The ⁷D terms of g⁸ with Coulomb repulsion on a sphere: a test of Hund's first rule by pair counting

Eight electrons occupy the 18 states of one l = 4 shell, without spin–orbit coupling. With n_λ the number of pairs of orbital angular momentum λ,
H = 100 n₀ + 17 n₁ + 20 n₂ − 7 n₃ − n₄ − 17 n₅ − 6 n₆ − 18 n₇ + 20 n₈,
scaled and rounded from Coulomb repulsion on a sphere's surface, less its monopole part. Bound E, the lowest of the two ⁷D terms, and compare it with the term that Hund's rules pick.

Bounds are rounded outwards (lower ones down, upper ones up), the certificate's collected terms down, and the distance to Hund's term up. Gaps and percentages come from the printed numbers.

Hund's term ⁹G occurs once and contains the determinant with m = 4, 3, 2, 1, 0, −1, −2, −3 up. That has n₁ = 7/3, n₃ = 49/9, n₅ = 77/9 and n₇ = 35/3, so E(⁹G) ≈ −353.89.

Minimizing ⟨H⟩ over mean n_λ ≥ 0, under conditions that every state obeys, bounds E from below. Of the 28 pairs, spin 3 makes Y = n₁ + n₃ + n₅ + n₇ = S(S + 1)/2 + 3·8·6/8 = 24 triplets. L = 2 fixes X = 2 n₁ + 6 n₂ + 12 n₃ + 20 n₄ + 30 n₅ + 42 n₆ + 56 n₇ + 72 n₈ at 6 + 8·6·20 = 966. So E ≥ −435.0, at n₅ = 21, n₆ = 4 and n₇ = 3. The squares of the charge and spin multipoles of rank k ≤ 8 can't be negative: G_k = 8 + 2 Σ R_k n_λ ≥ 0 and G′_k = 24 + 2 (Σ_(λ odd) − 3 Σ_(λ even)) R_k n_λ ≥ 0, with the 6j symbol R_k = 9(−1)^λ{4 4 λ; 4 4 k}. With v particles unpaired (the seniority), the quasi-spin Casimir gives n₀ = (8 − v)(12 − v)/36. Only v = 8 occurs here, so n₀ = 0.

Each step imposes the violated condition that raises the bound most. Bounds come from the unrounded minima.
1. G₂ = 8 + (1540 n₀ + 1309 n₁ + 883 n₂ + 334 n₃ − 230 n₄ − 665 n₅ − 791 n₆ − 392 n₇ + 784 n₈)/770 is −15.8 there. Imposing G₂ ≥ 0 gives E ≥ −348.1, at n₃ ≈ 7.56, n₄ = 4, n₅ ≈ 4.83 and n₇ ≈ 11.62. In its place, G₆ (which was −8.3) would give −392.4 and G₅ (which was −2.1) would give −420.7.
2. G₄ = 8 + (2002 n₀ + 1001 n₁ − 299 n₂ − 949 n₃ − 467 n₄ + 581 n₅ + 721 n₆ − 784 n₇ + 196 n₈)/1001 is −7.33 there. Imposing G₄ ≥ 0 gives E ≥ −321.1, at n₁ ≈ 1.24, n₃ ≈ 7.85, n₅ ≈ 5.13, n₆ = 4 and n₇ ≈ 9.77.
3. G₇ = 8 − (1430 n₀ − 572 n₁ − 364 n₂ + 728 n₃ − 560 n₄ + 260 n₅ − 76 n₆ + 13 n₇ − n₈)/715 is −0.62 there. Imposing G₇ ≥ 0 gives E ≥ −320.8, at n₁ ≈ 1.31, n₃ ≈ 7.47, n₄ ≈ 0.369, n₅ ≈ 5.32, n₆ ≈ 3.63 and n₇ ≈ 9.90.
Now all 16 hold. For a certificate, subtract the conditions with rounded multipliers, collect terms, and give all 28 pairs the lowest coefficient:
H ≥ H − 12.29 G₂ − 3.824 G₄ − 0.4784 G₇ + 12.39 (Y − 24) + 0.01184 (X − 966)
≥ −441.537 + 68.728 n₀ + 4.313 n₁ + 6.876 n₂ + 4.313 n₃ + 4.317 n₄ + 4.313 n₅ + 4.317 n₆ + 4.313 n₇ + 7.589 n₈
≥ −441.537 + 28·4.313 ≥ −320.8.

The best ⁷D vector in 26 determinants, with n_λ ≈ 0, 2.26, 0.27, 4.88, 1.26, 7.69, 1.52, 9.17, 0.94, gives E ≤ −277.5. Its excess of 43.3 over −320.8 comes from the certificate's terms (multiplier times value in the unrounded state), led by 12.29·1.99 for G₂ (56%), 3.824·3.53 for G₄ (31%), 3.276·0.944 for n₈ (7%) and 0.4784·3.17 for G₇ (4%). The linear program (4 ms) leaves a gap of 57% of 76.4, that vector's distance to ⁹G. For O cubic in the fermion operators, O†O + OO† ≥ 0 has no three-body part. These T1 and T2 conditions (0.2 s) raise the bound to −308.3 (gap 40%).
So 45.5 ≤ E − E(⁹G) ≤ 76.4, with the lower bound from the run with T1 and T2, whose own certificate isn't printed. The ⁷D terms obey Hund's first rule, as is proved from step 1 on.

Lower and upper bounds on the lowest term of each of these types, measured from ⁹G:
term | how many | linear program | + T1, T2 | at most
⁷P | 2 | 33.1 | 46.9 | 91.0
⁷D | 2 | 33.0 | 45.5 | 76.4
⁷F | 4 | 32.9 | 44.8 | 58.6
⁷G | 3 | 32.8 | 44.7 | 70.8
⁷H | 4 | 32.8 | 45.1 | 64.3
⁷I | 3 | 32.9 | 45.6 | 65.7
⁷K | 3 | 33.4 | 46.2 | 74.4
⁷L | 2 | 33.8 | 47.0 | 75.3
⁷M | 2 | 34.4 | 47.9 | 73.6